The Neumann gap of a polyomino of 21 squares

· · · · A B · · ·
C · · D E · · · ·
F · · G H I J K L
M N O P · Q · R ·
S · · · · · · T U

With ∂ψ/∂n = 0 on the boundary of these 21 unit squares, the continuum −∇² has λ₁ = 0. Bound λ₂. How good are the upper bounds from its area and moments?

Bounds are rounded outwards (lower ones down, upper ones up). Widths and ratios come from the printed bounds.

Let m be the mean of ψ on a square. Over adjacent pairs, Σ(m − m′)² ≤ ∫|∇ψ|², and the variance within the squares is at most ∫|∇ψ|²/π². Adding the variances between and within them gives 1/λ₂ ≤ 1/a + 1/π², where a is the gap of the squares' graph Laplacian.

Dropping DG leaves a tree. Join every pair of squares by its path. By Cauchy–Schwarz, 21/a is at most the largest total length of the paths through one link.

link | smaller side | sizes | each side's summed distances to it | total length
GH | CFGMNOPS | 8, 13 | 26, 35 | 8×13 + 13×26 + 8×35 = 722
GP | CFMNOPS | 7, 14 | 19, 48 | 7×14 + 14×19 + 7×48 = 700
HI | IJKLQRTU | 8, 13 | 19, 42 | 8×13 + 13×19 + 8×42 = 687
OP | CFMNOS | 6, 15 | 13, 62 | 6×15 + 15×13 + 6×62 = 657
IJ | JKLRTU | 6, 15 | 12, 56 | 6×15 + 15×12 + 6×56 = 606
NO | CFMNS | 5, 16 | 8, 77 | 5×16 + 16×8 + 5×77 = 593
JK | KLRTU | 5, 16 | 7, 71 | 5×16 + 16×7 + 5×71 = 547
MN | CFMS | 4, 17 | 4, 93 | 4×17 + 17×4 + 4×93 = 508
EH | ABDE | 4, 17 | 4, 61 | 4×17 + 17×4 + 4×61 = 380
KR | RTU | 3, 18 | 3, 88 | 3×18 + 18×3 + 3×88 = 372
FM | CF | 2, 19 | 1, 111 | 2×19 + 19×1 + 2×111 = 279
RT | TU | 2, 19 | 1, 106 | 2×19 + 19×1 + 2×106 = 269
AE | AB | 2, 19 | 1, 79 | 2×19 + 19×1 + 2×79 = 215
CF | C | 1, 20 | 0, 130 | 20 + 130 = 150
TU | U | 1, 20 | 0, 125 | 20 + 125 = 145
MS | S | 1, 20 | 0, 113 | 20 + 113 = 133
AB | B | 1, 20 | 0, 98 | 20 + 98 = 118
KL | L | 1, 20 | 0, 93 | 20 + 93 = 113
DE | D | 1, 20 | 0, 81 | 20 + 81 = 101
IQ | Q | 1, 20 | 0, 73 | 20 + 73 = 93

So a ≥ 21/722 and λ₂ ≥ 0.0290. The full Laplacian has the diagonal (2, 1, 1, 2, 3, 2, 3, 3, 3, 2, 3, 1, 3, 2, 2, 2, 1, 2, 1, 2, 1). With 0.0431 taken off it, the pivots are 1.96, 0.446, 0.957, 1.96, 1.35, 0.912, 2.25, 1.37, 2.23, 1.51, 2.29, 0.521, 1.86, 1.42, 1.25, 0.311, 0.030, −2.65, 1.18, 1.05, 0.00083. Only R's is negative, so a > 0.0431 and λ₂ ≥ 0.0429. From above, try a bilinear ψ with these corner values:

  ·   ·   ·   ·   0   0   0   ·   ·   ·
 21  21   ·   0   0   0   0   ·   ·   ·
 20  20   ·   1   0  −2  −9 −13 −16 −16
 19  18  13   6   2  −5  −8 −14 −16 −16
 19  18  13   8   6  −7  −6 −18 −18 −19
 19  19   ·   ·   ·   ·   · −19 −19 −19

Summed from A to U, ∫|∇ψ|² = (0 + 0 + 6 + 4 + 16 + 16 + 120 + 148 + 172 + 154 + 40 + 0 + 6 + 150 + 226 + 112 + 22 + 64 + 4 + 6 + 4)/6 = 635/3, ∫ψ² = (0 + 0 + 15132 + 4 + 16 + 13348 + 240 + 124 + 1378 + 4432 + 7852 + 9216 + 12324 + 8724 + 3712 + 1144 + 1528 + 9832 + 12658 + 12324 + 12658)/36 = 63323/18 and ∫ψ = 3/4. Without its mean, ψ gives λ₂ ≤ 0.0602. On triangles of diameter h, Crouzeix–Raviart elements with Liu's correction, and conforming linear ones, give these lower and upper bounds:

h | edges | lower | upper | width/upper | time
1 | 147 | 0.0475 | 0.0606 | 22% | 20 ms
1/2 | 546 | 0.0509 | 0.0563 | 9.6% | 30 ms
1/4 | 2100 | 0.0524 | 0.0546 | 4.0% | 60 ms
1/8 | 8232 | 0.05307 | 0.05392 | 1.6% | 0.4 s (also bounding λ₃ to λ₆)

From the picture's lower left corner, the centroid is (185/42, 95/42), the variances of x and y are 12395/1764 and 2483/1764, and their covariance is −73/441. So x, less its mean, gives λ₂ ≤ 0.143, which is 2.7 times the table's 0.05392. The disc of equal area (Szegő–Weinberger) gives 1.8412²π/21 ≤ 0.508, or 9.4 times.